A particle in a polyomino of 18 squares

· · A · · ·
· B C D E F
· G H I J K
L M N O · ·
P Q R · · ·

A to R are unit squares. Bound the lowest eigenvalue λ of the continuum −∇² in the lettered region, with ψ = 0 on its walls. Is the five-point finite-difference eigenvalue a bound here?

Bounds are rounded outwards (lower ones down, upper ones up). Gaps and percentages come from the printed bounds.

Enlarging the region lowers λ, so the enclosing 6×5 box gives λ ≥ π²(1/36 + 1/25) ≥ 0.6689. Rounding it into a disc of the same area 18 also lowers it (Faber–Krahn), so λ ≥ 2.4048²π/18 ≥ 1.009. Along a wall-to-wall chord of length ℓ, the kinetic energy is at least π²/ℓ² per unit probability. Summed over the axis-parallel chords through a point, 1/ℓ² is 1/25 + 1/25 = 2/25 in C and H; 1/25 + 1/16 = 41/400 in B, G and N; 1/16 + 1/16 = 1/8 in M; 1/25 + 1/9 = 34/225 in D, I and R; 1/16 + 1/9 = 25/144 in O and Q; 1/25 + 1/4 = 29/100 in E, F, J and K; and no less in A, L and P. So λ ≥ 2π²/25 ≥ 0.7895.

The inscribed 3×3 rectangle BCDGHIMNO gives λ ≤ 2π²/9 ≤ 2.194. A better trial state mixes the normalized ground states of four rectangles, each extended by zero: u₁ on BCDGHIMNO (3×3, level 2.194), u₂ on BCDEFGHIJK (5×2, level 2.863), u₃ on BCGHMNQR (2×4, level 3.085) and u₄ on LMNPQR (3×2, level 3.565). Where they overlap, (∫uᵢuⱼ, ∫∇uᵢ·∇uⱼ) is (0.593, 0.886) for u₁u₂; (0.722, 1.24) for u₁u₃; (0.113, −0.384) for u₁u₄; (0.273, 0.277) for u₂u₃; (0.486, 0.834) for u₃u₄. These are rounded to the safe side, and ψ = 10u₁ + 3u₂ + 2u₃ + 4u₄ has ∫ψ² ≥ 213.552 and ∫|∇ψ|² ≤ 403.255, so λ ≤ 1.889.

Hersch's method gives each shared edge its own number p, and adds p∫ψ² over that edge to the energy on one side and −p∫ψ² on the other, which changes nothing in total. Each square then separates into intervals with these Robin coefficients at their ends (∞ at walls), and λ is at least the lowest square's level. The table gives each interval's two coefficients and its ground state, with rounded constants and coordinates measured within the square, and adds up the exact levels, each rounded down.

square | x ends: ground state | y ends: ground state | level ≥
A | (∞, ∞): sin(πx) | (−2.91, ∞): sinh(2.89(1−y)) | 9.869 − 8.365 = 1.504
B | (∞, −0.9): sin(0.542x) | (−0.57, ∞): sin(1.09(1−y)) | 0.294 + 1.184 = 1.478
C | (0.9, 0.4): cos(1.06x − 0.70) | (−0.58, 2.91): sin(0.598(1−y) + 0.20) | 1.129 + 0.357 = 1.486
D | (−0.4, 0.67): sin(0.0428(1−x) + 0.064) | (−0.45, ∞): sin(1.22(1−y)) | 0.001 + 1.479 = 1.480
E | (−0.67, 1.35): sinh(0.428(1−x) + 0.33) | (−0.37, ∞): sin(1.29(1−y)) | −0.184 + 1.668 = 1.484
F | (−1.35, ∞): sinh(1.06(1−x)) | (0.08, ∞): sin(1.62(1−y)) | −1.127 + 2.624 = 1.497
G | (∞, −0.51): sin(1.15x) | (−0.26, 0.57): cos(0.383y + 0.60) | 1.333 + 0.146 = 1.479
H | (0.51, 0.31): cos(0.871x − 0.53) | (0.22, 0.58): cos(0.851y − 0.25) | 0.759 + 0.724 = 1.483
I | (−0.31, 1.29): sin(0.659(1−x) + 0.47) | (0.72, 0.45): cos(1.03y − 0.61) | 0.434 + 1.051 = 1.485
J | (−1.29, 1.26): cosh(1.29(1−x) + 2.2) | (∞, 0.37): sin(1.78y) | −1.671 + 3.154 = 1.483
K | (−1.26, ∞): sinh(0.907(1−x)) | (∞, −0.08): sin(1.52y) | −0.822 + 2.304 = 1.482
L | (∞, −1.61): sinh(1.44x) | (0.62, ∞): sin(1.89(1−y)) | −2.069 + 3.564 = 1.495
M | (1.61, −0.25): sin(0.806x + 0.46) | (0.67, 0.26): cos(0.912y − 0.63) | 0.649 + 0.831 = 1.480
N | (0.25, 0.76): cos(0.940x − 0.26) | (1.35, −0.22): sin(0.773y + 0.52) | 0.883 + 0.598 = 1.481
O | (−0.76, ∞): sin(0.828(1−x)) | (∞, −0.72): sin(0.891y) | 0.686 + 0.794 = 1.480
P | (∞, −0.85): sin(0.661x) | (∞, −0.62): sin(1.03y) | 0.436 + 1.057 = 1.493
Q | (0.85, −0.07): cos(0.753x − 0.85) | (∞, −0.67): sin(0.963y) | 0.567 + 0.927 = 1.494
R | (0.07, ∞): sin(1.61(1−x)) | (∞, −1.35): sinh(1.06y) | 2.605 − 1.127 = 1.478

Hence λ ≥ 1.478, set by B and R. Subdividing tightens this. Each row below uses the optimal p on its grid for the lower bound, and Rayleigh–Ritz with piecewise biquadratic functions for the upper one. Graded parts grow as 1:3:5:… from both ends.

parts per side | numbers p | functions | lower | upper | gap/upper | time
1 | 25 | 51 | 1.483 | 1.634 | 9.2% | 9 ms
2 equal | 122 | 245 | 1.542 | 1.620 | 4.8% | 20 ms
4 equal | 532 | 1065 | 1.577 | 1.614 | 2.3% | 40 ms
8 equal | 2216 | 4433 | 1.595 | 1.611 | 0.99% | 0.2 s
8 graded | 2216 | 4433 | 1.6012 | 1.6096 | 0.52% | 0.2 s
16 graded | 9040 | 18081 | 1.6069 | 1.6093 | 0.15% | 1.2 s

The certificate's 1.478 closes 78% of the gap between Faber–Krahn's 1.009 and the upper bound 1.6093.

On a box, the five-point Laplacian always underestimates λ. On this region it gives, in floating point:

spacing | inner points | eigenvalue | verdict
1/2 | 51 | 1.6803 | too high
1/3 | 130 | 1.6566 | too high
1/4 | 245 | 1.6435 | too high
1/6 | 583 | 1.6304 | too high
1/8 | 1065 | 1.6241 | too high
1/12 | 2461 | 1.6182 | too high
1/16 | 4433 | 1.6154 | too high
1/24 | 10105 | 1.6129 | too high

So it is not a lower bound here.